4 particles with the Coulomb repulsion 1/r in a periodic 3D cell

4 identical classical particles lie in a periodic cell of volume 4, which is a 1 : 1 : 2 box. They and their images interact by v(r) = 1/r, in a uniform neutralizing background. Enclose e₀, the least value of the energy per particle e.

Bounds, including the one on the difference from the infinite crystal, are rounded outwards (lower ones down, upper ones up). Gaps come from the printed bounds.

The edges are 1.26, 1.26, 2.52, and the wave exp(2πik·x) with indices (n₁ n₂ n₃) has k² = q/6.35, where q = 4n₁² + 4n₂² + n₃². Take Ewald's split v = s + w with s = erfc(√π r)/r, and let a hat denote the Fourier transform. Then e = b + ½ Σ s(r) + ½ Σ m ŵ(k). The first sum is over a particle's partners and images, averaged over particles, and the second over k ≠ 0, with m = |Σ exp(2πik·x)|²/16. The constant is b = [−ŝ(0) − w(0)]/2 = −1.5. Both sums are nonnegative, and a particle's own images give 0.00253, so e₀ ≥ −1.4975.

A Bravais lattice fits if its reciprocal basis has integer indices with determinant ±4. The best found are:
basis | q | first three r (partners) | ½ Σ s | ½ Σ m ŵ | e, at most
(1 0 2) (0 1 2) (0 1 −2) | 8, 8, 8 | 1.091 (8), 1.26 (6), 1.782 (12) | 0.0266737331 | 0.0290955154 | −1.444230751
(1 0 1) (0 1 2) (0 1 −2) | 5, 8, 8 | 0.945 (4), 1.26 (4), 1.299 (4) | 0.0427 | 0.0494 | −1.4079
(0 0 2) (1 1 1) (1 −1 1) | 4, 9, 9 | 0.891 (4), 1.26 (4), 1.409 (8) | 0.061049 | 0.080553 | −1.3583
(0 0 2) (1 1 0) (1 −1 −1) | 4, 8, 9 | 0.891 (4), 1.26 (4), 1.336 (4) | 0.061221 | 0.080980 | −1.3577
None of 304 numerical descents beats the first.

Following Delsarte and Yudin, move a function g(x) = Σ g_k cos(2πk·x)/4 from the first sum to the second. Both stay nonnegative if g lies below s summed over images and g_k ≥ −ŵ(k), and the bound rises by [g₀ − g(0)]/2. Linear programs find g, and Taylor bounds on boxes prove the inequality. Gaps are relative to the 0.0558 between b and the upper bound. Unused waves have g_k = 0, so their ½ Σ m ŵ is dropped, which is listed for the best trial on the same scale. The relaxed (dual) optimum can give an unused wave an impossible m ≤ −0.002, and the first with k² < 5.5 is named.
q up to | waves | lower bound | gap | dropped | violated | seconds
1 | 2 | −1.4811 | 66% | 52% | m(0 0 2) = −0.33 | 0.3
4 | 8 | −1.4734 | 52% | 52% | – | 0.2
5 | 16 | −1.4734 | 52% | 52% | – | 0.1
13 | 54 | −1.444377 | 0.26% | 0.26% | – | 0.2 (second of two passes)
21 | 116 | −1.44423797 | 0.013% | under 0.1% | – | 0.1 (second of two passes)
29 | 174 | −1.444230847 | 0.00017% | under 0.1% | – | 0.1 (second of two passes)
So −1.444230847 ≤ e₀ ≤ −1.444230751. The smallest gaps also reflect the solver's tolerance, which tightens from row to row.

Some waves of the best certificate, with m averaged over those related by symmetry (uncertified; 0 means zero within the solvers' tolerance):
indices | number | q | k | ŵ | ŵ + g_k | m, relaxed | m, trial
(0 0 1) | 2 | 1 | 0.397 | 1.23 | 1.19 | 0 | 0
(0 0 2) | 2 | 4 | 0.794 | 0.0698 | 0.0145 | 0 | 0
(1 0 0) | 4 | 4 | 0.794 | 0.0698 | 0.0345 | 0 | 0
(1 0 1) | 8 | 5 | 0.887 | 0.0341 | 4.2×10⁻⁵ | 0 | 0
(1 0 2) | 8 | 8 | 1.122 | 0.00483 | 0 | 1 | 1
(1 1 0) | 4 | 8 | 1.122 | 0.00483 | 0 | 1 | 1
(0 0 3) | 2 | 9 | 1.191 | 0.00262 | 4.6×10⁻⁵ | 0 | 0
(1 1 1) | 8 | 9 | 1.191 | 0.00262 | 7.3×10⁻⁵ | 0 | 0
(1 1 2) | 8 | 12 | 1.375 | 0.000445 | 0.00029 | 0 | 0

The infinite bcc crystal has e = −1.4442307515. The trial matches that, and nothing in this cell is more than 9.6×10⁻⁸ lower.